Intermediate Hamiltonians for a rounded exponential well in two dimensions

In the continuum in two dimensions, H = −∇² + V(r) (ħ = 1, mass ½), with V(r) = −60(1 + r)e^(−r). Bound the lowest level E with m = 0 and with |m| = 1, by splitting off a solvable Coulomb Hamiltonian H₀ and projecting the rest on N functions. Errors, in brackets, are relative to the binding energy.

Bounds are rounded outwards (lower ones down, upper ones up), and the Sturmians' κ and Z in the safe direction. Errors come from the printed numbers.

Write H = H₀ + W with W > 0. By Cauchy–Schwarz, W ≥ Σ|i⟩(B⁻¹)ᵢⱼ⟨j| for any N functions, where Bᵢⱼ = ⟨i|1/W|j⟩. Bazley takes H₀'s lowest eigenstates, so the levels are bounded below by those of an N×N matrix, but capped at the first level of H₀ that is left out. Ritz's upper bound uses ⟨i|W|j⟩ in place of B⁻¹. Integrals and eigenvalues are enclosed in interval arithmetic, and errors are measured from the middle of a validated node count's interval. The tables give that matrix's lowest eigenvalue, the cap, and the resulting bounds.

For m = 0, −51.0741133 < E < −51.0741132, and the next level is between −36.78 and −36.77. The base potential −54/r leaves W = 54/r − 60(1 + r)e^(−r). H₀'s levels begin −2916, −324 and −116.64, and its first two reduced radial functions are √r e^(−54r) and (1 − 36r)√r e^(−18r). In the first, ⟨1/W⟩ ≈ 0.0003539695, whose inverse 2825.10 replaces ⟨W⟩ = 7474926888/1295029 ≈ 5772.02. For N = 2, with normalized functions, B ≈ [[0.000353969, −0.000122702], [−0.000122702, 0.00290923]] and B⁻¹ ≈ [[2867.02, 120.922], [120.922, 348.834]].
N | matrix's lowest | cap | lower | Ritz | lower, next level
1 | −90.90 | −324 | −324 (534%) | 2857 (5690%) | −324 (781%)
2 | −138.502 | −116.64 | −138.6 (171%) | 15.2 (130%) | −116.7 (217%)
3 | −138.49 | −2916/49 | −138.5 (171%) | −44.0 (14%) | −59.6 (62%)
4 | −138.49 | −36 | −138.5 (171%) | −49.8 (2.5%) | −46.3 (26%)
6 | −138.48 | −2916/169 | −138.5 (171%) | −49.8 (2.5%) | −45.8 (25%)
The cap sets the lower bound on E at N = 1.

Bound Coulomb states are not complete, but the Sturmians Sₙ, which are √r e^(−κr) times Laguerre polynomials orthonormal in the weight 1/r, are. With a base −Z/r, they make H₀ + κ² diagonal, with entries 2κ(n + 0.5) − Z for n = 0, 1, …. Projecting W on Sₙ/r then proves E ≥ −κ² if that diagonal plus B⁻¹ is positive, and no omitted entry is negative. Any Z ≥ 51 keeps W positive, and Z is taken about as large as the omitted entries allow. The Ritz column uses its own κ, at which −κ² is its result. For N = 1, κ = 18 and Z = 54 give the entries −36 and 0, and B⁻¹ ≈ 52.2808 lifts the first to 16. For N = 2, κ = 10.8 and Z = 54 give the entries −43.2, −21.6 and 0. Then B ≈ [[0.01957965, −0.001181967], [−0.001181967, 0.02221391]], and the sum [[8.03801, 2.72629], [2.72629, 23.5619]] has determinant 180.
N | κ | Z | lower | Sturmian Ritz | time
1 | 18 | 54 | −324 (534%) | −29.3 (43%) | 50 ms
2 | 10.8 | 54 | −116.7 (128%) | −45.5 (11%) | 0.2 s
3 | 7.72 | 54 | −59.6 (17%) | −50.0 (2.1%) | 0.4 s
4 | 7.14673 | 64 | −51.0758 (0.0033%) | −50.981 (0.18%) | 0.4 s
6 | 7.1466176 | 92 | −51.074144 (0.000060%) | −51.07384 (0.00054%) | 0.6 s
From below, two Sturmians beat the best result with six bound states.

For |m| = 1, −43.1896959 < E < −43.1896958, and the next level is between −30.749 and −30.748. With the base −54/r, H₀'s levels begin −324, −116.64 and −2916/49, and its first two reduced radial functions are r^(3/2) e^(−18r) and (1 − 36r/5)r^(3/2) e^(−54r/5). In the first, ⟨1/W⟩ ≈ 0.00244307, whose inverse 409.321 replaces ⟨W⟩ ≈ 588.415. For N = 2, with normalized functions, B ≈ [[0.002443069, −0.001181687], [−0.001181687, 0.01067841]] and B⁻¹ ≈ [[432.469, 47.8576], [47.8576, 98.9429]].
N | matrix's lowest | cap | lower | Ritz | lower, next level
1 | 85.3 | −116.64 | −116.7 (170%) | 265 (714%) | −116.7 (280%)
2 | −33.80 | −2916/49 | −59.6 (38%) | −21.6 (50%) | −59.6 (94%)
3 | −43.938 | −36 | −43.94 (1.7%) | −42.1 (2.5%) | −36.0 (17%)
4 | −43.344 | −2916/121 | −43.35 (0.37%) | −43.130 (0.14%) | −31.61 (2.8%)
6 | −43.2211 | −12.96 | −43.222 (0.075%) | −43.175 (0.034%) | −31.04 (0.95%)
The cap sets the lower bound on E at N = 1 and 2.

The deeper base −96/r, tuned for N = 6, has the levels −1024, −368.64 and −9216/49. In its lowest state, ⟨1/W⟩ ≈ 0.000684655, whose inverse 1460.59 replaces ⟨W⟩ ≈ 1988.14. For N = 2, with normalized functions, B ≈ [[0.000684655, −0.000272290], [−0.000272290, 0.00225547]] and B⁻¹ ≈ [[1534.25, 185.222], [185.222, 465.727]].
N | matrix's lowest | cap | lower | Ritz | lower, next level
1 | 436.6 | −368.64 | −369 (754%) | 965 (2330%) | −369 (1100%)
2 | 26.21 | −9216/49 | −189 (338%) | 53.7 (224%) | −189 (515%)
3 | −30.21 | −1024/9 | −113.8 (163%) | −24.4 (44%) | −113.8 (270%)
4 | −41.73 | −9216/121 | −76.2 (76%) | −40.5 (6.2%) | −76.2 (148%)
6 | −43.19229 | −40.96 | −43.1923 (0.0060%) | −43.1862 (0.0081%) | −41.0 (33%)
The cap sets the lower bound on E at N = 1, 2, 3 and 4.

With Sturmians, the entries are 2κ(n + 1.5) − Z. For N = 1, κ = 10.8 and Z = 54 give the entries −21.6 and 0, and B⁻¹ ≈ 45.2924 lifts the first to 24. For N = 2, κ = 7.72 and Z = 54 give the entries −30.84, −15.4 and 0.04. Then B ≈ [[0.02401635, −0.004321109], [−0.004321109, 0.03077599]], and the sum [[11.8774, 5.99775], [5.99775, 17.9350]] has determinant 180.
N | κ | Z | lower | Sturmian Ritz | time
1 | 10.8 | 54 | −116.7 (170%) | −28.0 (35%) | 80 ms
2 | 7.72 | 54 | −59.6 (38%) | −39.1 (9.5%) | 0.2 s
3 | 6.57283 | 59.1 | −43.203 (0.031%) | −42.58 (1.4%) | 0.2 s
4 | 6.571979 | 72 | −43.1910 (0.0030%) | −43.171 (0.043%) | 0.4 s
6 | 6.57188734 | 98 | −43.1897033 (0.000017%) | −43.18947 (0.00052%) | 0.6 s
From below, four Sturmians beat the best result with six bound states.